Bounds on the charge gap of a C₉H₉ radical with one pentagon in the extended Hubbard model

The molecule is C₉H₉, with the SMILES [CH2]C(=C)C=C1C=CC=C1. Its nine carbons, numbered in that order, have one π orbital each, and the nine bonds are 1–2–3, 4–5–6–7–8–9, 2–4 and 5–9. The Hamiltonian is H = −t Σ hᵢⱼ + U Σ nᵢ↑nᵢ↓ + V Σ (nᵢ − 1)(nⱼ − 1), where hᵢⱼ = Σσ (c†ᵢσ cⱼσ + h.c.) hops along a bond. Here t = 1, U = 3 and V = 0.5 on the bonds, so energies are in units of t.

E(N) is the lowest energy of this finite lattice model with N π electrons and any spin. We bound Δ = E(10) + E(8) − 2E(9), the model's ionization energy less its electron affinity.

Bounds are rounded outwards (lower ones down, upper ones up). Differences and percentages come from the printed numbers.

The Hückel levels are −2.1907, −1.7035, −0.8702, −0.6180, 0, 0.1982, 1.5148, 1.6180 and 2.0514, so nine free electrons leave an open shell, with one in the orbital at 0. Atom by atom, the frontier orbital is (0.71, 0, −0.71, 0, 0, 0, 0, 0, 0) at 0. The interaction alone is least for occupations such as 111111110, 111111111 and 211111111, with 8, 9 and 10 electrons.

energy | N = 8 | N = 9 | N = 10 | second difference
free electrons | −10.7648 | −10.7648 | −10.7648 | 0.0000
least interaction energy | 0 | 0 | 3 | 3
best determinant found (upper bounds) | −6.407 | −5.542 | −3.892 | 0.785
Lanczos vector (upper bounds) | −7.067 | −6.346 | −4.497 | 1.128

The Lanczos vectors have spins 0, 1/2 and 1. To prove Δ > 0, lower bounds on E(8) and E(10) must add up to more than 2×(−6.346) = −12.692. For each N we minimize ⟨H⟩ over moments for which ⟨A†B⟩ is a positive semidefinite matrix and ⟨A†(Σnᵢ − N)⟩ = 0, averaging over the four permutations of the atoms that preserve H, and verify the dual solution in interval arithmetic. For N = 9 every multiplet has a member with total Sᶻ = ½, so that is fixed too. Rung 0 draws A and B from 1, cᵢσ, nᵢ, nᵢ↑nᵢ↓, cᵢ↑cᵢ↓ and the spins Sᵢ, and each later rung adds a family, all together with adjoints, spin-rotated images and i ↔ j.

rung | added | most moments | seconds | E(8) ≥ | E(9) ≥ | E(10) ≥ | Δ ≥ | Δ ≤
0 | – | 256 | 0.6 | −10.638 | −10.567 | −7.882 | −5.828 | 9.570
1 | nᵢ↓cᵢ↑ on the 9 atoms | 364 | 0.6 | −8.528 | −7.509 | −5.763 | −1.599 | 3.454
2 | c†c and cc on all 36 pairs (the D, Q and G conditions) | 2110 | 36 | −7.435 | −6.544 | −4.772 | 0.485 | 1.524
3 | Sᶻᵢcⱼ↑ + S⁻ᵢcⱼ↓ on the 9 bonds | 2342 | 37 | −7.411 | −6.510 | −4.720 | 0.561 | 1.456
4 | nᵢcⱼ↑ on the 9 bonds | 2770 | 46 | −7.377 | −6.483 | −4.679 | 0.636 | 1.402
5 | c†ⱼ↓cᵢ↑cᵢ↓ on the 9 bonds | 3346 | 58 | −7.319 | −6.461 | −4.638 | 0.735 | 1.358
6 | Sᶻᵢcₖ↑ + S⁻ᵢcₖ↓ on the 11 pairs i, k two bonds apart | 4243 | 88 | −7.247 | −6.418 | −4.583 | 0.862 | 1.272

Rung 2 is the first to prove Δ > 0. By the last, nine electrons are favoured over both 8 and 10 for every chemical potential between −6.346 + 7.247 = 0.901 and −4.583 + 6.346 = 1.763. Rung 6 shows that the determinants' 0.785 is too low. The last brackets on the three energies are 0.180, 0.072 and 0.086 wide, which makes that on Δ 0.410 wide, or 36% of the trial states' |Δ|.

Rung 4 gives these bounds when it is told less about the sector.

rung 4 with | E(8) ≥ | E(9) ≥ | E(10) ≥ | Δ ≥ | Δ ≤
no condition on Sᶻ | −7.377 | −6.502 | −4.679 | 0.636 | 1.440
only ⟨Σnᵢ⟩ = N | −7.381 | −6.503 | −4.680 | 0.631 | 1.442

These are some of the last rung's uncertified moments, with the symmetry-averaged trial states' in brackets.

moment | N = 8 | N = 9 | N = 10
⟨n₁⟩ | 0.862 (0.942) | 0.988 (0.987) | 1.048 (1.029)
⟨n₂⟩ | 0.919 (0.968) | 0.994 (0.996) | 1.045 (1.030)
⟨n₄⟩ | 0.828 (0.781) | 0.943 (0.936) | 1.081 (1.080)
⟨n₅⟩ | 0.931 (0.961) | 0.985 (0.982) | 1.138 (1.153)
⟨n₆⟩ | 0.880 (0.804) | 1.036 (1.043) | 1.166 (1.174)
⟨n₇⟩ | 0.919 (0.900) | 1.015 (1.014) | 1.155 (1.165)
Σ⟨nᵢ↑nᵢ↓⟩ | 0.842 (0.908) | 1.205 (1.248) | 1.887 (1.930)

For other values of V rung 3 gives:

V | E(8) | E(9) | E(10) | Δ ≥ | trial Δ | Δ ≤
0 | [−6.950, −6.629] | [−6.010, −5.843] | [−4.232, −4.046] | 0.504 | 1.011 | 1.345
0.375 | [−7.284, −6.947] | [−6.375, −6.212] | [−4.588, −4.375] | 0.552 | 1.102 | 1.428
0.75 | [−7.686, −7.330] | [−6.796, −6.632] | [−5.001, −4.759] | 0.577 | 1.175 | 1.503
1.5 | [−8.762, −8.433] | [−7.833, −7.696] | [−6.036, −5.770] | 0.594 | 1.189 | 1.463
3 | [−14.501, −13.967] | [−12.640, −11.647] | [−11.420, −10.771] | −2.627 | −1.444 | 0.542